Is there a gap in a qubit chain with the moves 001 ↔ 100 and 101 ↔ 110?

Each site of an infinite chain has the states |0⟩, |1⟩, and H = Σhᵢ, where hᵢ acts on 3 consecutive sites as P₁ + P₂ + P₃, with orthogonal projectors on
P₁: |001⟩ − 2|100⟩
P₂: |101⟩ − |110⟩
P₃: the span of |010⟩, |011⟩, |111⟩
Bound Δ, the infimum of the positive spectrum over all finite defects and domain walls between zero-energy states.

All bounds are rounded outwards (lower ones down, upper ones up). The percentage width comes from the printed bounds, as does the percentage after “at least”, which is rounded down.

The moves conserve the count N(1). Up to period 3, the repeating pattern on which no term acts is 0.

Upper bounds. H maps a finite defect in such patterns only to other shapes and positions of it, and any positive level among these is at least Δ (z is the Bloch phase per step, tried at ±1). A search of hundreds of defects for low levels gave this example:
- …000 1 000… only hops, in steps of 2. On it 5H = 10 − 2z − 2z⁻¹. At z = 1 this is 6/5.

On 4 sites, h₁+h₂ splits the strings on which it acts into connected classes:
0001 0100: [[1,−2], [−2,9]]/5, characteristic polynomial 5x² − 10x + 1, eigenvalues (5 − 2√5)/5, (5 + 2√5)/5
0010 1000: [[6,−2], [−2,4]]/5, characteristic polynomial 5x² − 10x + 4, eigenvalues (5 − √5)/5, (5 + √5)/5
0011 1001 1010 1100: [[12,−4,0,0], [−4,10,0,−4], [0,0,15,−5], [0,−4,−5,13]]/10, characteristic polynomial (x − 1)(x − 2)(50x² − 100x + 37), eigenvalues (10 − √26)/10, 1, (10 + √26)/10, 2
0101 0110: [[3,−1], [−1,3]]/2, eigenvalues 1, 2
0111 (and 1 more with this spectrum): 2
1011 1101 1110: [[3,−1,0], [−1,2,−1], [0,−1,3]]/2, eigenvalues 1/2, 3/2, 2

On 5 sites, h₁+h₂+h₃ has these classes:
00001 00100 10000: [[1,−2,0], [−2,10,−2], [0,−2,4]]/5, characteristic polynomial 25x³ − 75x² + 46x − 4, eigenvalues 0.104, 0.701, 2.19
00010 01000: [[6,−2], [−2,9]]/5, eigenvalues 1, 2
00011 01001 01010 01100: [[12,−4,0,0], [−4,20,0,−4], [0,0,25,−5], [0,−4,−5,23]]/10, characteristic polynomial 50x⁴ − 400x³ + 1147x² − 1388x + 592, eigenvalues 1.01, 1.71, 2.29, 2.99
00101 00110 10001 10010 10100 11000: [[17,−5,−4,0,0,0], [−5,17,0,−4,0,0], [−4,0,10,0,−4,0], [0,−4,0,20,0,−4], [0,0,−4,0,23,−5], [0,0,0,−4,−5,13]]/10, eigenvalues 0.640, 1.01, 1.24, 2.04, …
00111 10011 10101 10110 11001 11010 11100: [[22,−4,0,0,0,0,0], [−4,20,0,0,−4,0,0], [0,0,20,−5,−5,0,0], [0,0,−5,20,0,−5,0], [0,−4,−5,0,15,0,−4], [0,0,0,−5,0,20,−5], [0,0,0,0,−4,−5,23]]/10, eigenvalues 0.862, 1.39, 1.76, 1.85, …
01011 01101 01110: [[5,−1,0], [−1,4,−1], [0,−1,5]]/2, eigenvalues 3/2, 5/2, 3
01111 (and 1 more with this spectrum): 3
10111 11011 11101 11110: [[5,−1,0,0], [−1,4,−1,0], [0,−1,4,−1], [0,0,−1,5]]/2, characteristic polynomial (x − 2)(x − 3)(2x² − 8x + 7), eigenvalues (4 − √2)/2, 2, (4 + √2)/2, 3

A short certificate, checked exactly, is M = 0.7{h₁,h₂} + 0.3{h₂,h₃} + {h₁,h₃} + ΣᵢΣ_P aᵢ(P) Pᵢ ≥ 0, where h = ΣP:
projector | a₁, a₂, a₃ | 1 − Σa
P₁ | 0.45, −0.38, 0.36 | 0.57
P₂ | 1.4, −1.45, 0.48 | 0.57
P₃ | −0.3, 0.6, 0.13 | 0.57
The anticommutators have total weight 1 at each distance up to 2, as in H², and farther terms commute and have products ≥ 0. So the translates of M add up to at most H² − 0.57H, and Δ ≥ 0.57.

Lower bounds. Let εₘ be the least nonzero level of m consecutive terms with open ends. Terms more than 2 apart commute, so their products are ≥ 0, and ‖h‖ ≤ 1. Squaring the block and adding its translates, as Knabe did, then gives Δ ≥ (mεₘ − 2²)/(m − 2), which no length below makes positive. More flexibly, a semidefinite program makes Σᵢⱼhᵢhⱼ/(m − |i − j|) − γΣhᵢ/m + Y⊗1 − 1⊗Y ≥ 0 on the block, where Y acts on the excited states of m − 1 terms, within each class of strings that they connect. Over all translates Y cancels and only distant products are missing, so H² ≥ γH and Δ ≥ γ.
m | largest matrix | εₘ ≥ | in the class of | unknowns in Y | γ | seconds
3 | 7 | 0.1039 | 00001 | 27 | 1.19999 | 0.03
4 | 13 | 0.1108 | 000001 | – | not run | <0.01
5 | 24 | 0.1107 | 0000001 | – | not run | <0.01
6 | 46 | 0.1110 | 00000001 | – | not run | 0.01
7 | 86 | 0.1110 | 000000001 | – | not run | 0.02
8 | 166 | 0.1111 | 0000000001 | – | not run | 0.06
9 | 314 | 0.1111 | 00000000001 | – | not run | 0.2

What mattered at m = 3. Each version of that inequality is limited by a worst block state (uncertified), whose products at distance 0, 1, … add up to about the best γ, in units of its energy. With Y = 0 it has 15, 26, 59% of its energy on successive terms, whereas Y forces equal shares.
version | % of its energy in the leading parts of h | products by distance | γ
Y = 0 | P₁: 74, P₃: 26 | 1.000, −0.794, −0.706 | none
full | P₃: 83, P₁: 17 | 1.000, 0.333, −0.133 | 1.19999

So 1.19999 ≤ Δ ≤ 6/5, a width of under 0.001% of the upper bound. The level ε₉ ≤ 0.1112, with ≈0, ≈0, ≈0, <1, <1, 2, 3, 42, 53% of its energy on successive terms, lies at least 90% below Δ: the ends put it inside the bulk gap.